Closed-walk bounds for the Γ-matrix Kitaev model on a modulated diamond lattice, K = (2, 1, 3)

Spins 3/2, each with five anticommuting Hermitian matrices Γ that square to 1, sit on an infinite diamond lattice with a periodic pattern of couplings. Its 3D cell has six sites (A1, A2, B, C1, C2, D), and B(0,−1,0) is B shifted by (0,−1,0) cells. Each cell's twelve bonds form three symmetry classes:
class 1, K₁ = 2: A1–B, A1–B(0,−1,0), A2–B, A2–B(−1,0,0) (making sheets)
class 2, K₂ = 1: A1–C1, A1–C1(1,0,0), A2–C2, A2–C2(0,1,0) (making chains)
class 3, K₃ = 3: C1–D, C1–D(0,1,0), C2–D(0,0,−1), C2–D(−1,0,−1) (making sheets)
A site uses a different Γ for each of its bonds in H = Σ K ΓᵢΓⱼ. Bound the ground-state energy per site, e, without assuming a flux sector.

Bounds are rounded outwards (lower ones down, upper ones up). Gaps come from the printed bounds.

Kitaev's mapping turns H into free Majorana fermions with conserved bond signs uᵢⱼ = −uⱼᵢ = ±1. For the best signs, e = −⟨|ε|⟩/2, averaged over the eigenvalues ε of Mᵢⱼ = iKuᵢⱼ. Row sums show |ε| ≤ 12. The moments μₙ = ⟨εⁿ⟩ count closed walks, and odd loops cancel against their reverses. Let w₁, w₂, w₃ be the mean product of iu around these loops, from −1 (π flux) to 1:
w₁: A1–C1–D–C2(1,0,1)–D(1,0,0)–C1(1,0,0), four hexagons a cell
w₂: A1–B–A1(0,1,0)–C1(0,1,0)–D(0,1,0)–C1, four hexagons a cell
w₃: A1–B–A2–C2–A2(0,−1,0)–B(0,−1,0), four hexagons a cell
With ΣK² = 10 at A1, 16 at B, 20 at C1 and 36 at D,
  μ₂ = 56/3
  μ₄ = 720
  μ₆ = 103160/3 + 648w₁ + 288w₂ + 128w₃
  μ₈ = 5497352/3 + 89856w₁ + 32256w₂ + (32768/3)w₃ + (72616/3)v
where −1 ≤ v ≤ 1 averages the 18 further loops a cell that 8 steps can trace.

Cauchy–Schwarz gives e ≥ −√μ₂/2 ≥ −2.1603. An even polynomial that touches t = |ε| from above at 3 and 7 uses more:
  53361 + 9223t² − 137t⁴ + t⁶ − 42000t = (t − 3)²(t − 7)²(121 + 20t + t²) ≥ 0.
Averaging gives 42000⟨|ε|⟩ ≤ 483811/3 + 648w₁ + 288w₂ + 128w₃, which is at most 487003/3, at w₁ = 1, w₂ = 1 and w₃ = 1. So e ≥ −487003/252000 > −1.9326.

For a trial sector, take u = 1 along each bond as listed, but −1 on C2–D(0,0,−1) and C2–D(−1,0,−1), repeated in every cell. Then w₁ = 1, w₂ = 1 and w₃ = 1, and this sector has μ₄ = 720 and μ₆ = 106352/3. Hölder's inequality gives e ≤ −√(μ₂³/μ₄)/2 ≤ −1.5028, and polynomials under |ε| of degree 8, 12 and 32 give −1.6800, −1.7393 and −1.8183. An uncertified band sum is −1.8310.

Any even polynomial above |ε| on [0, 12] bounds e from below once every loop is given its worst flux. A linear program picks one of each degree, and Sturm's theorem checks it. The last two columns describe the uncertified optimum, and like the gap they use the loop relations.
degree | loop types | e ≥ | with loop relations | relative gap to −1.8183 | touches at t | w₁, w₂, w₃
2 | 0 | −2.1603 | −2.1603 | 19% | 4.3 | –
4 | 0 | −2.0742 | −2.0742 | 14% | 4.0, 12.0 | –
6 | 3 | −1.9298 | −1.9298 | 6.1% | 2.7, 7.2 | 1, 1, 1
8 | 11 | −1.9192 | −1.9144 | 5.3% | 2.6, 6.9, 12.0 | 1, 1, 1
10 | 32 | −1.8834 | −1.8704 | 2.9% | 1.9, 5.5, 8.1 | 1, 1, 1
12 | 133 | −1.8822 | −1.8656 | 2.6% | 1.8, 5.3, 8.0, 12.0 | 1, 1, 1
The 3136 loop relations at degree 12 are among the linear inequalities that follow when two loops' signs fix that of a third.

The best lower bound is the table's entry for degree 12 with loop relations, from a separate polynomial that isn't printed. So −1.8656 ≤ e ≤ −1.8183. The 0.0473 between the bounds is too wide for this energy argument to fix the sign of w₁, w₂ or w₃.